Three-index conditions on a few orbitals: methyl isocyanate (CH₃NCO), (10e, 8o)

The model geometry is Cs, with these bond lengths in Å: C1–N 1.41; C2–N 1.19; C2–O 1.16; C1–H1, C1–H3 1.09; C1–H2 1.09. Angles: C2–N–C1 148°, O–C2–N 169°, H2–C1–N 108°, H1–C1–N 111°. Dihedrals: H1–C1–N–C2 −61°, O–C2–N–C1 180°, C2–N–C1–H2 180°. H is the Coulomb Hamiltonian of 10 electrons in the 8 natural orbitals of a ¹A′ CASSCF/cc-pVDZ solution, with 10 inner orbitals (9 a′, 1 a″) kept full. This finite model is defined by its integrals in double precision, and its lower bounds say nothing about the continuum.

Orbitals (Cs labels; main atomic weights):
1 (a′): σ(C2–N); N 2p 36%, C2 2p 29%, N 2s 16%
2 (a″): π(C2–N, C2–O); O 2p 50%, C2 2p 38%
3 (a′): π(C2–N, C2–O); O 2p 40%, C2 2p 36%
4 (a″): mixed; N 2p 61%, O 2p 32%
5 (a′): nonbonding; N 2p 55%, O 2p 37%
6 (a′): π*(C2–N, C2–O); C2 2p 55%, N 2p 21%
7 (a″): π*(C2–N, C2–O); C2 2p 56%, N 2p 25%
8 (a′): σ*(C2–N); C2 2s 40%, N 2s 22%, N 2p 20%

The determinant Φ with occupations |22222000⟩ lies at −206.8004 hartree. E is H's lowest singlet eigenvalue, in millihartree (mEh) from there, and −E will be called the correlation energy. On which orbitals must T1 and T2′ be imposed to mend the DQG lower bound?

Energy bounds are rounded outwards (lower ones down, upper ones up). The gaps and percentages that follow come from the printed numbers.

⟨H⟩ is linear in the one- and two-electron density matrices (the moments), so its minimum under conditions that every state obeys is a lower bound, here certified in interval arithmetic. The minimizing moments are called the optimum. With annihilators a, occupations n = a†a and their total N, ⟨B†B⟩ ≥ 0 for any linear combination B of monomials aa (D), a†a† (Q) or a†a (G). For aaa (T1) or a†aa (T2), the three-electron terms cancel in ⟨B†B + BB†⟩ ≥ 0. T2′ is ⟨B†B + CC†⟩ ≥ 0, where C is of type a†aa and B adds single annihilators to it. The moments are spin-invariant, and obey the sum rules ⟨X(N − 10)⟩ = ⟨XS_z⟩ = 0 for X = 1 or a†a.

Full CI (606 ¹A′ functions) gives a state Ψ with the leading weights |22222000⟩ 0.934, |22211110⟩ 0.017, |22220200⟩ 0.0085, |22202020⟩ 0.0081, |21122110⟩ 0.0060, |22022200⟩ 0.0039 and occupations 1.985, 1.982, 1.979, 1.958, 1.957, 0.062, 0.059, 0.017. Ψ proves E ≤ −117.219 and is numerically exact, so a lower bound's gap to that is its own slack. DQG gives E ≥ −124.33 in 0.6 s, a gap of 7.111 mEh, or 6.1% of the correlation energy.

Restricted to k orbitals, T1 and T2′ are matrices with one row for each operator, or k(2k² − k + 1) spin-adapted rows. The DQG optimum, with (uncertified) occupations 1.984, 1.979, 1.976, 1.953, 1.952, 0.069, 0.067, 0.020, violates them by over 10⁻⁵ on 0 of the 28 pairs, 4 of the 56 triples and 37 of the 70 quadruples of orbitals. An eigenvalue is the least value of a condition's mean square over B with coefficients of norm 1. Each line below adds the conditions on one of the most violated sets to DQG, or on all sets of a size at once, as separate matrices.
orbitals | rows | lowest eigenvalue | E ≥ | DQG gap closed
{3,5,6} | 48 | −0.00084 | −124.33 | 0%
{2,4,8} | 48 | −0.00079 | −124.33 | 0%
{1,6,8} | 48 | −0.00078 | −124.32 | 0.1%
{3,5,6,8} | 116 | −0.0017 | −124.27 | 0.8%
{2,4,6,8} | 116 | −0.0017 | −124.31 | 0.3%
{1,3,5,8} | 116 | −0.0016 | −124.27 | 0.8%
{1,3,5,6} | 116 | −0.0016 | −124.32 | 0.1%
all pairs | 392 | – | −124.33 | 0%
all triples | 2688 | – | −124.32 | 0.1%
all quadruples | 8120 | – | −124.15 | 2.5%

Now grow the best of those quadruples, 3 [π(C2–N, C2–O)], 5 [nonbonding], 6 [π*(C2–N, C2–O)] and 8 [σ*(C2–N)], by adding each time the orbital that exposes the lowest eigenvalue. The DQG optimum violates T1 on the set. Take B₁ = a₅↑a₃↓a₃↑, B₂ = a₆↓a₆↑a₅↑ and B₃ = a₈↓a₆↑a₅↑ (braces are anticommutators).
rounded mean of | Ψ | DQG
{B₁†, B₁} = n₃↑n₃↓n₅↑ + (1−n₃↑)(1−n₃↓)(1−n₅↑) = 1 − n₃↑ − n₃↓ − n₅↑ + n₃↑n₃↓ + n₃↑n₅↑ + n₃↓n₅↑ | 0.96371 | 0.96301
{B₂†, B₂} = n₅↑n₆↑n₆↓ + (1−n₅↑)(1−n₆↑)(1−n₆↓) | 0.00596 | 0.00568
{B₃†, B₃} = n₅↑n₆↑n₈↓ + (1−n₅↑)(1−n₆↑)(1−n₈↓) | 0.00165 | 0.00224
{B₁†, B₂} = [n₅↑ + (1−n₅↑)]a†₃↑a†₃↓a₆↓a₆↑ = a†₃↑a†₃↓a₆↓a₆↑ | −0.06178 | −0.07396
{B₁†, B₃} = [n₅↑ + (1−n₅↑)]a†₃↑a†₃↓a₈↓a₆↑ = a†₃↑a†₃↓a₈↓a₆↑ | 0.01043 | 0.01192
{B₂†, B₃} = [n₅↑n₆↑ − (1−n₅↑)(1−n₆↑)]a†₆↓a₈↓ = −(1 − n₅↑ − n₆↑)a†₆↓a₈↓ | 0.00010 | 0.00006
For B = B₁ + 11B₂ − 4B₃, the last column gives ⟨B†B + BB†⟩ = 0.96301 + 121×0.00568 + 16×0.00224 − 22×0.07396 − 8×0.01192 − 88×0.00006 = −0.04163, against 0.25987 in Ψ. With 116 rows on {3,5,6,8} (0.6 s), E ≥ −124.27: 0.8% of the DQG gap is closed.

Adding orbital 1, 2, 4 or 7 would expose an eigenvalue of −0.0024, −0.00038, −0.00051 or −0.00096, so 1 [σ(C2–N)] is next. The previous optimum violates T1 on the enlarged set. Take B₁ = a₈↑a₁↓a₁↑, B₂ = a₈↑a₃↓a₁↑ and B₃ = a₈↑a₅↓a₁↑.
rounded mean of | Ψ | optimum
{B₁†, B₁} = n₁↑n₁↓n₈↑ + (1−n₁↑)(1−n₁↓)(1−n₈↑) = 1 − n₁↑ − n₁↓ − n₈↑ + n₁↑n₁↓ + n₁↑n₈↑ + n₁↓n₈↑ | 0.00238 | 0.00215
{B₂†, B₂} = n₁↑n₃↓n₈↑ + (1−n₁↑)(1−n₃↓)(1−n₈↑) | 0.00219 | 0.00154
{B₃†, B₃} = n₁↑n₅↓n₈↑ + (1−n₁↑)(1−n₅↓)(1−n₈↑) | 0.00212 | 0.00116
{B₁†, B₂} = [n₁↑n₈↑ − (1−n₁↑)(1−n₈↑)]a†₁↓a₃↓ = −(1 − n₁↑ − n₈↑)a†₁↓a₃↓ | 0.00070 | 0.00114
{B₁†, B₃} = [n₁↑n₈↑ − (1−n₁↑)(1−n₈↑)]a†₁↓a₅↓ = −(1 − n₁↑ − n₈↑)a†₁↓a₅↓ | −0.00042 | −0.00072
{B₂†, B₃} = [n₁↑n₈↑ − (1−n₁↑)(1−n₈↑)]a†₃↓a₅↓ = −(1 − n₁↑ − n₈↑)a†₃↓a₅↓ | 0.00031 | 0.00120
For B = B₁ − B₂ + B₃, the last column gives ⟨B†B + BB†⟩ = 0.00215 + 0.00154 + 0.00116 − 2×0.00114 − 2×0.00072 − 2×0.00120 = −0.00127, against 0.00383 in Ψ.
The previous optimum violates T2′ on the enlarged set. Take B₁ = a†₆↓a₈↑a₃↑, B₂ = a†₁↓a₅↑a₁↑ and B₃ = a†₆↓a₈↑a₁↑, with {B₁†, B₂} = 0.
rounded mean of | Ψ | optimum
{B₁†, B₁} = n₃↑(1−n₆↓)n₈↑ + (1−n₃↑)n₆↓(1−n₈↑) = n₆↓ − n₃↑n₆↓ + n₃↑n₈↑ − n₆↓n₈↑ | 0.01026 | 0.01083
{B₂†, B₂} = n₁↑(1−n₁↓)n₅↑ + (1−n₁↑)n₁↓(1−n₅↑) | 0.00449 | 0.00435
{B₃†, B₃} = n₁↑(1−n₆↓)n₈↑ + (1−n₁↑)n₆↓(1−n₈↑) | 0.00226 | 0.00086
{B₁†, B₃} = [(1−n₆↓)n₈↑ − n₆↓(1−n₈↑)]a†₃↑a₁↑ = −(n₆↓ − n₈↑)a†₃↑a₁↑ | 0.00285 | 0.00304
{B₂†, B₃} = [n₁↑ + (1−n₁↑)]a†₅↑a†₆↓a₈↑a₁↓ = a†₅↑a†₆↓a₈↑a₁↓ | −0.00076 | −0.00149
For B = B₁ − B₂ − 3B₃, the last column gives ⟨B†B + BB†⟩ = 0.01083 + 0.00435 + 9×0.00086 − 6×0.00304 − 6×0.00149 = −0.00426, against 0.01343 in Ψ. With 230 rows on {1,3,5,6,8} (1.1 s), E ≥ −123.68: 9.1% of the DQG gap is closed.

Adding orbital 2, 4 or 7 would expose an eigenvalue of −0.0013, −0.00069 or −0.0017, so 7 [π*(C2–N, C2–O)] is next. The previous optimum violates T2′ on the enlarged set. Take B₁ = a†₇↓a₈↑a₃↑ and B₂ = a†₇↓a₈↑a₁↑.
rounded mean of | Ψ | optimum
{B₁†, B₁} = n₃↑(1−n₇↓)n₈↑ + (1−n₃↑)n₇↓(1−n₈↑) = n₇↓ − n₃↑n₇↓ + n₃↑n₈↑ − n₇↓n₈↑ | 0.0074 | 0.0070
{B₂†, B₂} = n₁↑(1−n₇↓)n₈↑ + (1−n₁↑)n₇↓(1−n₈↑) | 0.0021 | 0.0004
{B₁†, B₂} = [(1−n₇↓)n₈↑ − n₇↓(1−n₈↑)]a†₃↑a₁↑ = −(n₇↓ − n₈↑)a†₃↑a₁↑ | 0.0022 | 0.0028
In the last column the cross term's size exceeds the Cauchy–Schwarz limit √(0.0070×0.0004) = 0.0017. For B = B₁ − 2B₂, ⟨B†B + BB†⟩ = 0.0070 + 4×0.0004 − 4×0.0028 = −0.0026, against 0.0070 in Ψ. With 402 rows on {1,3,5,6,7,8} (1.6 s), E ≥ −123.38: 13% of the DQG gap is closed.

Adding orbital 2 or 4 would expose an eigenvalue of −0.0021 or −0.0032, so 4 [mixed] is next. With 644 rows on {1,3,4,5,6,7,8} (3.3 s), E ≥ −122.43: 27% of the DQG gap is closed.

Orbital 2 [π(C2–N, C2–O)] comes last. The previous optimum violates T1 on the enlarged set. Take B₁ = a₄↓a₄↑a₂↑ and B₂ = a₇↓a₇↑a₂↑.
rounded mean of | Ψ | optimum
{B₁†, B₁} = n₂↑n₄↑n₄↓ + (1−n₂↑)(1−n₄↑)(1−n₄↓) = 1 − n₂↑ − n₄↑ − n₄↓ + n₂↑n₄↑ + n₂↑n₄↓ + n₄↑n₄↓ | 0.9590 | 0.9566
{B₂†, B₂} = n₂↑n₇↑n₇↓ + (1−n₂↑)(1−n₇↑)(1−n₇↓) | 0.0099 | 0.0098
{B₁†, B₂} = [n₂↑ + (1−n₂↑)]a†₄↑a†₄↓a₇↓a₇↑ = a†₄↑a†₄↓a₇↓a₇↑ | −0.0896 | −0.0995
In the last column the cross term's size exceeds the Cauchy–Schwarz limit √(0.9566×0.0098) = 0.0968. For B = B₁ + 9B₂, ⟨B†B + BB†⟩ = 0.9566 + 81×0.0098 − 18×0.0995 = −0.0406, against 0.1481 in Ψ.
The previous optimum violates T2′ on the enlarged set. Take B₁ = a†₆↓a₄↑a₂↑, B₂ = a†₂↓a₇↑a₅↑ and B₃ = a†₅↓a₇↑a₂↑, with {B₁†, B₂} = 0.
rounded mean of | Ψ | optimum
{B₁†, B₁} = n₂↑n₄↑(1−n₆↓) + (1−n₂↑)(1−n₄↑)n₆↓ = n₆↓ + n₂↑n₄↑ − n₂↑n₆↓ − n₄↑n₆↓ | 0.9487 | 0.9448
{B₂†, B₂} = (1−n₂↓)n₅↑n₇↑ + n₂↓(1−n₅↑)(1−n₇↑) | 0.0198 | 0.0234
{B₃†, B₃} = n₂↑(1−n₅↓)n₇↑ + (1−n₂↑)n₅↓(1−n₇↑) | 0.0064 | 0.0055
{B₁†, B₃} = [n₂↑ + (1−n₂↑)]a†₄↑a†₅↓a₇↑a₆↓ = a†₄↑a†₅↓a₇↑a₆↓ | 0.0699 | 0.0721
{B₂†, B₃} = −[n₇↑ + (1−n₇↑)]a†₅↑a†₅↓a₂↓a₂↑ = −a†₅↑a†₅↓a₂↓a₂↑ | −0.0013 | −0.0031
For B = B₁ − 2B₂ − 12B₃, the last column gives ⟨B†B + BB†⟩ = 0.9448 + 4×0.0234 + 144×0.0055 − 24×0.0721 − 48×0.0031 = −0.0488, against 0.2095 in Ψ. With 968 rows on {1,2,3,4,5,6,7,8} (7.2 s), E ≥ −117.619: 94% of the DQG gap is closed, and 0.400 mEh (0.34% of the correlation energy) is left.

Leaving one orbital out loses part of the full gain, from DQG to T1 and T2′ on all orbitals:
orbital | occupation in Ψ | E ≥ | share of the full gain lost
1 [σ(C2–N)] | 1.985 | −122.61 | 74%
2 [π(C2–N, C2–O)] | 1.982 | −122.43 | 72%
3 [π(C2–N, C2–O)] | 1.979 | −122.72 | 76%
4 [mixed] | 1.958 | −122.51 | 73%
5 [nonbonding] | 1.957 | −122.55 | 73%
6 [π*(C2–N, C2–O)] | 0.062 | −122.50 | 73%
7 [π*(C2–N, C2–O)] | 0.059 | −122.47 | 72%
8 [σ*(C2–N)] | 0.017 | −122.53 | 73%